How much do the electrons of Au¹⁷⁺ repel?

The gold ion Au¹⁷⁺ has 62 electrons and a fixed nucleus, with H = Σᵢ(−½∇ᵢ² − 79/rᵢ) + W (continuum, nonrelativistic, atomic units), where W sums 1/rᵢⱼ over 1891 pairs. Bound ⟨W⟩ and ⟨Σ1/rᵢ⟩ in an exact ground state, of energy E.

Bounds are rounded outwards (lower ones down, upper ones up). The gap and percentages come from the printed numbers.

The Hartree–Fock determinant [Kr] 4d¹⁰ 4f¹⁴ 5s² ¹S gives E ≤ −17765. So for any number t, a lower bound L on H + tW gives, in the ground state, t⟨W⟩ ≥ L − E ≥ L + 17765. Smearing the 62 electrons to Gaussians of width s lowers their repulsion, and their difference from a screening charge (charges q shaped like exp(−r²/a²)) has a positive Coulomb energy. Dropping that square gives Onsager's inequality W ≥ Σᵢu(rᵢ) − D, with u(r) = maxₛ[Σq erf(r/√(a² + s²))/r − 1/(√(2π)s)] and D = ΣΣqq′/√(π(a² + a′²)). That leaves independent electrons, whose lowest levels we add up. At t = 0, (q, a) = (1.8, 0.019), (6.8, 0.056), (17, 0.15), (35.7, 0.4) gives D ≤ 6176.09 (the unrounded sum of self-energies near 68.0, 329, 769, 1271 and cross terms near 234, 228, 181, 815, 678, 1603). At a few radii, with one term for each Gaussian and the smeared electron's self-energy last, adding the terms as rounded:

r | best s | u(r) | screened charge 79 − ru
0.01 | 0.013 | 83 + 132 + 127 + 101 − 31 = 412 | 74.9
0.03 | 0.018 | 54 + 120 + 125 + 100 − 22 = 377 | 67.7
0.1 | 0.039 | 18.0 + 65.4 + 108.5 + 98.2 − 10.2 = 279.9 | 51.0
0.3 | 0.091 | 6.0 + 22.7 + 55.8 + 83.2 − 4.4 = 163.3 | 30.0
1 | 0.36 | 1.80 + 6.80 + 17.00 + 35.39 − 1.11 = 59.88 | 19.1

Lower bounds on the filled levels of −½∇² − 79/r + u are 1s² −2723.98, 2s² −470.87, 2p⁶ −454.72, 3s² −122.51, 3p⁶ −114.66, 3d¹⁰ −99.70, 4s² −37.74, 4p⁶ −34.26, 4d¹⁰ −27.73, 4f¹⁴ −18.81, 5s² −16.46, so E ≥ −11902.60 − 6176.09 ≥ −18079. That gap, 314 or 1.8% of the upper bound's size, gets divided by t, so t can't be small, while a large t distorts the atom.

The ground state's kinetic energy is |E| (virial theorem), so rescaling it gives the sharper 2|E| − t⟨W⟩ ≤ 2√(|E||L|). As |E| − √(|E||L|) grows with |E| here, 17765 may stand for |E|. The table shows both versions.

t | L | ⟨W⟩, plain | ⟨W⟩, rescaled
−1 | −25214 | ≤ 7449 | ≤ 6799
−0.95 | −24796 | ≤ 7402 | ≤ 6786
−0.7 | −22796 | ≤ 7188 | ≤ 6740
−0.5 | −21312 | ≤ 7094 | ≤ 6772
−0.3 | −19935 | ≤ 7234 | ≤ 7025
−0.2 | −19287 | ≤ 7610 | ≤ 7454
−0.1 | −18668 | ≤ 9030 | ≤ 8919
0.07 | −17685 | ≥ 1142 | ≥ 1144
0.15 | −17256 | ≥ 3393 | ≥ 3417
0.2 | −17002 | ≥ 3815 | ≥ 3856
0.3 | −16526 | ≥ 4130 | ≥ 4204
0.5 | −15711 | ≥ 4108 | ≥ 4234
0.7 | −15050 | ≥ 3878 | ≥ 4039

At t = −0.7, with u and D multiplied by 0.3, (q, a) = (1.7, 0.018), (6.5, 0.053), (17.3, 0.13), (36.2, 0.27) gives 0.3D ≤ 2458.79 (the unrounded sum of self-energies near 19.2, 95.4, 276, 581 and cross terms near 66.8, 75.9, 77.0, 271, 289, 707) and, per electron, the lower bounds 1s² −2980.65, 2s² −669.10, 2p⁶ −663.48, 3s² −265.68, 3p⁶ −262.44, 3d¹⁰ −256.31, 4s² −138.13, 4p⁶ −136.31, 4d¹⁰ −132.90, 4f¹⁴ −128.21, 5s² −84.67, so H + tW ≥ −20336.88 − 2458.79 ≥ −22796. Hence ⟨W⟩ ≤ 2(17765 − √(17765 × 22796))/(−0.7) ≤ 6740.

At t = 0.5, with u and D multiplied by 1.5, (q, a) = (4.8, 0.031), (18, 0.13), (22.3, 0.43), (11.1, 1.8) gives 1.5D ≤ 6159.93 (the unrounded sum of self-energies near 445, 1491, 692, 41.0 and cross terms near 1094, 420, 50.1, 1512, 187, 226) and, per electron, the lower bounds 1s² −2620.11, 2s² −399.92, 2p⁶ −378.07, 3s² −80.67, 3p⁶ −71.00, 3d¹⁰ −52.73, 4s² −13.43, 4p⁶ −9.98, 4d¹⁰ −3.98, 5s² −0.33, 14 at the edge of the continuum −0.01, so H + tW ≥ −9550.46 − 6159.93 ≥ −15711. Hence ⟨W⟩ ≥ 2(17765 − √(17765 × 15711))/0.5 ≥ 4234.

So 4234 ≤ ⟨W⟩ ≤ 6740, around the determinant's 5930. The width is 42% of that value and 8.0 times the energy gap, and rescaling removed 15% of the plain interval. The virial theorem also gives 79⟨Σ1/rᵢ⟩ = ⟨W⟩ + 2|E|, so ⟨Σ1/rᵢ⟩ is between (4234 + 35530)/79 ≥ 503 and (6740 + 36158)/79 ≤ 544. The determinant has 2 × 78.5 + 2 × 18.5 + 6 × 18.5 + 2 × 7.2 + 6 × 7.1 + 10 × 7.1 + 2 × 3.1 + 6 × 3.0 + 10 × 2.9 + 14 × 2.6 + 2 × 1.5 ≈ 526, subshell by subshell. The ratio of repulsion to nuclear attraction, ⟨W⟩/(⟨W⟩ + 2|E|), lies between 0.104 and 0.160.